Replacing the long-range repulsion in an acyclic C₁₂H₁₄ non-Kekulé diradical by a short-range lower bound

The molecule is C₁₂H₁₄, with the SMILES [CH2]C(=C)C=CC([CH2])=CC=CC=C. Its 12 carbons, numbered in that order, have one π orbital each, and the 11 bonds are 1–2–3, 4–5–6–7, 8–9–10–11–12, 2–4 and 6–8. The Hamiltonian is H = −t Σ hᵢⱼ + U Σ nᵢ↑nᵢ↓ + Σ Vᵢⱼ(nᵢ − 1)(nⱼ − 1), where hᵢⱼ = Σσ (c†ᵢσ cⱼσ + h.c.) hops along a bond. Here t = 2.4 eV and U = 8 eV. The geometry is idealized as flat, with bonds of 1.4 Å and 120° angles; 1–2–4–5, 2–4–5–6, 4–5–6–8, 5–6–8–9, 6–8–9–10, 8–9–10–11 and 9–10–11–12 are trans. The last sum has each pair of atoms once. At r Å apart, Vᵢⱼ is the screened form U/(2√(1 + 0.6117r²)) rounded to 0.01 eV, which at the shortest distances gives 2.70 eV at 1.40 Å, 1.87 eV at 2.42 Å and 1.66 eV at 2.80 Å.

E₀ is the lowest energy of this finite Pariser–Parr–Pople model with 12 π electrons. How much of the repulsion can a short-range model keep, while staying below it as an operator?

Bounds are rounded outwards (lower ones down, upper ones up), and the uniform repulsion W is rounded down. Errors come from the printed numbers.

Up to one-body terms the repulsion is ½Σᵢⱼ Vᵢⱼnᵢnⱼ, with Vᵢᵢ = U. Some of its rows are:
atom 1: 8.00, 2.70, 1.87, 1.87, 1.31, 1.02, 0.98, 0.82, 0.69, 0.59, 0.52, 0.46
atom 2: 2.70, 8.00, 2.70, 2.70, 1.87, 1.31, 1.16, 1.02, 0.82, 0.69, 0.59, 0.52
atom 3: 1.87, 2.70, 8.00, 1.87, 1.66, 1.16, 0.98, 0.98, 0.78, 0.68, 0.58, 0.52
atom 4: 1.87, 2.70, 1.87, 8.00, 2.70, 1.87, 1.66, 1.31, 1.02, 0.82, 0.69, 0.59
atom 5: 1.31, 1.87, 1.66, 2.70, 8.00, 2.70, 1.87, 1.87, 1.31, 1.02, 0.82, 0.69
atom 6: 1.02, 1.31, 1.16, 1.87, 2.70, 8.00, 2.70, 2.70, 1.87, 1.31, 1.02, 0.82

Put xᵢ = nᵢ − 1, so that Σxᵢ = 0; all eigenvalues below are on such neutral vectors. If V − W is positive semidefinite on them, dropping ½x·(V − W)x can only lower the energy. This is Onsager's argument, and it leaves the repulsion W and a one-body potential. The simpler model's ground state, tried in the full H, also gives an upper bound. A uniform on-site W can be as large as V's least eigenvalue, 4.680 eV, whose charge pattern is (0.11, −0.37, 0.18, 0.37, −0.42, 0.55, −0.26, −0.30, 0.18, −0.06, 0.01, 0.01). With W = 4.68 eV, the dropped term's mean in H's numerical ground state is spread over V's eigenvectors as follows.

eigenvalue v | ⟨x²⟩ along it | ½(v − 4.68)⟨x²⟩
4.680 | 0.5534 | 0.000
4.799 | 0.5082 | 0.030
4.893 | 0.4975 | 0.053
5.089 | 0.4513 | 0.092
5.395 | 0.4091 | 0.146
5.854 | 0.3083 | 0.181
6.105 | 0.2175 | 0.155
6.379 | 0.1888 | 0.160
7.102 | 0.1404 | 0.170
9.590 | 0.0778 | 0.191
12.567 | 0.0273 | 0.108

A small semidefinite program then chooses, for each of three ranges, a W that is positive semidefinite on neutral vectors and makes that mean nearly least, and V − W ⪰ 0 is checked exactly after rounding. The longest-ranged W is not shown. The table has each entry where some W isn't 0.

atom or pair | V | W on-site | W up to one bond
1 | 8.00 | 6.08 | 5.76
2 | 8.00 | 3.99 | 5.43
3 | 8.00 | 5.70 | 6.06
4 | 8.00 | 4.79 | 5.51
5 | 8.00 | 5.01 | 5.25
6 | 8.00 | 3.80 | 5.41
7 | 8.00 | 5.64 | 5.90
8 | 8.00 | 5.36 | 5.43
9 | 8.00 | 4.32 | 5.44
10 | 8.00 | 5.23 | 5.14
11 | 8.00 | 4.30 | 5.60
12 | 8.00 | 5.96 | 6.43
1–2 | 2.70 | 0 | 0.42
2–3 | 2.70 | 0 | 0.51
2–4 | 2.70 | 0 | 0.44
4–5 | 2.70 | 0 | 0.39
5–6 | 2.70 | 0 | 0.41
6–7 | 2.70 | 0 | 0.43
6–8 | 2.70 | 0 | 0.45
8–9 | 2.70 | 0 | 0.47
9–10 | 2.70 | 0 | 0.33
10–11 | 2.70 | 0 | 0.25
11–12 | 2.70 | 0 | 0.85

Each interacting model's energy is certified by Barta's inequality in Lieb's cone of spin-reflection-positive states, in about 9.2 s. The best determinant found, which breaks spin symmetry with |n↑ − n↓| up to 0.76, gives −18.789 eV, which is 1.860 eV above the last row's upper bound. Errors are measured from that bound, as shares of this correlation energy.

W | largest eigenvalue of V − W | dropped term's mean in H's state | Σ⟨nᵢ↑nᵢ↓⟩ in the simpler model | E₀ ≥ | E₀ ≤ | lower bound's error
none (Hartree) | 12.57 | 9.195 | degenerate | −32.932 | – | 660%
uniform on-site | 7.89 | 1.286 | 1.86 | −22.043 | −20.527 | 75%
on-site | 7.65 | 0.952 | 1.80 | −21.674 | −20.565 | 55%
up to one bond | 6.18 | 0.480 | 1.75 | −21.155 | −20.621 | 27%
up to two bonds | 3.70 | 0.219 | 1.72 | −20.874 | −20.643 | 12%
all of V | 0.00 | 0.000 | 1.69 | −20.650 | −20.649 | –

Cutting V off in the fluctuations x, while keeping the one-body potential, isn't safe. Taking U alone or U and the bonds' Vᵢⱼ as W leaves least eigenvalues of −3.32 and −3.73 eV in V − W, and gives energies of about −16.864 and −20.428 eV, both above E₀.